Three biased qubits on a chain with XX coupling, and one mode with bond coupling

With Pauli matrices X, Y, Z and an untruncated oscillator a, in units of a's quantum,
H = 0.5(X₁ + X₂ + X₃) + 1.5(Z₁ + Z₂ + Z₃) − 0.5(X₁X₂ + X₂X₃) + a†a + (X₁X₂ − X₂X₃)(a + a†).
Bound the ground energy E from below, by sums of squares and by constraints on the ground state's moments.

Bounds are rounded outwards (lower ones down, upper ones up). Gaps and percentages come from the printed numbers, unless stated otherwise.

H is real and commutes with the relabelling (3 → 1, 1 → 3, a → −a). A Ritz state with up to 20 quanta gives E ≤ −5.50838114, which is S ≈ 0.558 below the uncoupled level at −4.950. Dropping the square A†A with A = X₁X₂ − X₂X₃ + a leaves −2 + 0.5(X₁ + X₂ + X₃) + 1.5(Z₁ + Z₂ + Z₃) − 0.5(X₁X₂ + X₂X₃) + 2X₁X₃, so E ≥ −7.2841, a gap of 3.2 S.

Any other squares A†A may be dropped too, if what remains acts on the qubits alone. Letting A combine a, a† and qubit operators of the same symmetry gives −5.6557, closing 92% of that gap. Further terms in A, the best pair first, with the runners-up in brackets:
X₁X₃a and X₁X₃a†: −5.5311, 99% closed (in their place, the pair with X₁X₂X₃a would reach about −5.5328 and that with Z₂a −5.5865).
Y₁X₂Y₃a and Y₁X₂Y₃a†: −5.5220, 99% closed (in their place, the pair with Z₁X₂Z₃a would reach about −5.5220 and that with Y₁Y₃a −5.5224).

Pruned and rounded, such a certificate is H = R + Σ Qᵢⱼvᵢ†vⱼ, with Q positive semidefinite and given by its lower triangle:
v = (X₁X₂ − X₂X₃, i(X₁Y₂ − Y₂X₃), i(Y₁X₂ − X₂Y₃), i(X₁X₂Y₃ − Y₁X₂X₃), X₁X₂Z₃ − Z₁X₂X₃, i(X₁Y₂Z₃ − Z₁Y₂X₃), a, a†),
Q = [1.023; −0.136, 0.022; −0.403, 0.059, 0.177; −0.123, 0.018, 0.053, 0.018; 0.012, −0.005, −0.016, −0.005, 0.01; 0.142, −0.021, −0.062, −0.019, 0.006, 0.024; 0.652, −0.064, −0.189, −0.058, −0.041, 0.067, 0.71; 0.348, −0.064, −0.189, −0.058, 0.041, 0.067, 0, 0.29].
Expanding reproduces H's terms with oscillators, here up to adjoints and relabelling:
X₁X₂a: 0.652 + 0.348 = 1
a†a: 0.71 + 0.29 = 1
iX₁Y₂a: 0.064 − 0.064 = 0
iY₁X₂a: 0.189 − 0.189 = 0
iX₁X₂Y₃a: 0.058 − 0.058 = 0
X₁X₂Z₃a: −0.041 + 0.041 = 0
iX₁Y₂Z₃a: −0.067 + 0.067 = 0
What remains is R = −2.838 + 0.616(X₁ + X₃) + 0.712(Z₁ + Z₃) + 0.5X₂ + 0.98Z₂ − 0.5(X₁X₂ + X₂X₃) − 0.038(X₁Z₂ + Z₂X₃) + 0.156(Z₁Z₂ + Z₂Z₃) + 2.026X₁X₃ + 0.246(X₁Z₃ + Z₁X₃) + 0.422Y₁Y₃ − 0.028Z₁Z₃ + 0.792X₁Z₂X₃ + 0.036(X₁Z₂Z₃ + Z₁Z₂X₃) − 0.024Y₁Z₂Y₃ + 0.248Z₁Z₂Z₃, whose lowest eigenvalue gives E ≥ −5.76. This short version closes 86% of the first gap.

Allowing every A that is linear in the oscillator is the same as minimizing ⟨H⟩ over moments of degree 2 with all ⟨A†A⟩ ≥ 0, and gives −5.5135. An eigenstate also has ⟨[H, O]⟩ = 0, which that optimum violates. Of the most violated cases, these four gain most, with shares from unrounded bounds:
[H, Z₁Z₂Z₃a²] = 2(Y₁Y₂Z₃a − Z₁Y₂Y₃a) − i(Y₁Z₂Z₃a² + Z₁Y₂Z₃a² + Z₁Z₂Y₃a²) − 2Z₁Z₂Z₃a² has the mean 0.090. Imposed alone, it closes 21% of what is left.
[H, Y₁Z₂Y₃a²] = 2(Y₁Y₂Z₃a − Z₁Y₂Y₃a) − 3i(X₁Z₂Y₃a² + Y₁Z₂X₃a²) − i(Y₁Y₂Y₃a² − Y₁Z₂Z₃a² − Z₁Z₂Y₃a²) − 2Y₁Z₂Y₃a² has the mean 0.13. Imposed alone, it closes 13% of what is left.
[H, iZ₁Y₂Z₃a²] = −2i(Y₁Z₂Z₃a − Z₁Z₂Y₃a) + Y₁Y₂Z₃a² + Z₁Y₂Y₃a² − Z₁Z₂Z₃a² + 3Z₁X₂Z₃a² − 2iZ₁Y₂Z₃a² has the mean 0.13. Imposed alone, it closes 7.5% of what is left.
[H, X₁X₂a] = −1 + X₁X₃ − X₁X₂a + 3i(X₁Y₂a + Y₁X₂a) has the mean 0.016. Imposed alone, it closes 5.0% of what is left.
A ground state has ⟨O†[H, O]⟩ ≥ 0 as well, since O cannot lower its energy. One case limits the fourth moment:
O = a²: ⟨2(X₁X₂a†²a − X₂X₃a†²a) + 2a†²a²⟩ ≤ 0.

In the table O runs over the products whose commutator fits the degree, and ⟨Oᵢ†[H, Oⱼ]⟩ is a positive matrix. A row keeps the bound from a subset of its constraints if that came out higher.
constraints | moments | lower bound | gap/S | time
degree 2: squares | 111 | −5.5135 | 0.0092 | 20 ms
and [H, O] | 111 | −5.5083863 | 9.2e-6 | 30 ms
and O†[H, O] | 111 | −5.50838210 | 1.7e-6 | 0.5 s
degree 4: squares alone | 263 | −5.5135 | 0.0092 | 0.2 s
and O†[H, O] for O = a² | 263 | −5.5099 | 0.0027 | 0.1 s
and [H, O] | 263 | −5.5083849 | 6.7e-6 | 0.2 s
and O†[H, O] | 263 | −5.50838210* | 1.7e-6 | 10 s
*Proved, but the solver was too inaccurate to tell whether these constraints give more.
Squares of degree 4 alone gain nothing, as their quartic terms cannot cancel. The solver's residuals are bounded with the ground state's ‖aᵏψ‖ ≤ 2ᵏ, which follows from taking those powers for O. Maximizing ⟨H⟩ under the last row's constraints gives E ≤ −5.5047 with no trial state.

With ⟨H⟩ held below the Ritz bound, the sixth row encloses these moments of the equal mixture of ground states:
moment | first row's optimum (uncertified) | proved
⟨X₁⟩ | −0.180 | [−0.1677, −0.1674]
⟨Z₁⟩ | −0.659 | [−0.6564, −0.6561]
⟨X₂⟩ | −0.724 | [−0.7247, −0.7244]
⟨Z₂⟩ | −0.504 | [−0.4935, −0.4931]
⟨X₁X₂⟩ | 0.139 | [0.1300, 0.1302]
⟨X₁X₂a⟩ | −0.915 | [−0.9376, −0.9367]
⟨a²⟩ | 1.829 | [1.873, 1.876]
⟨a†a⟩ | 1.557 | [1.607, 1.610]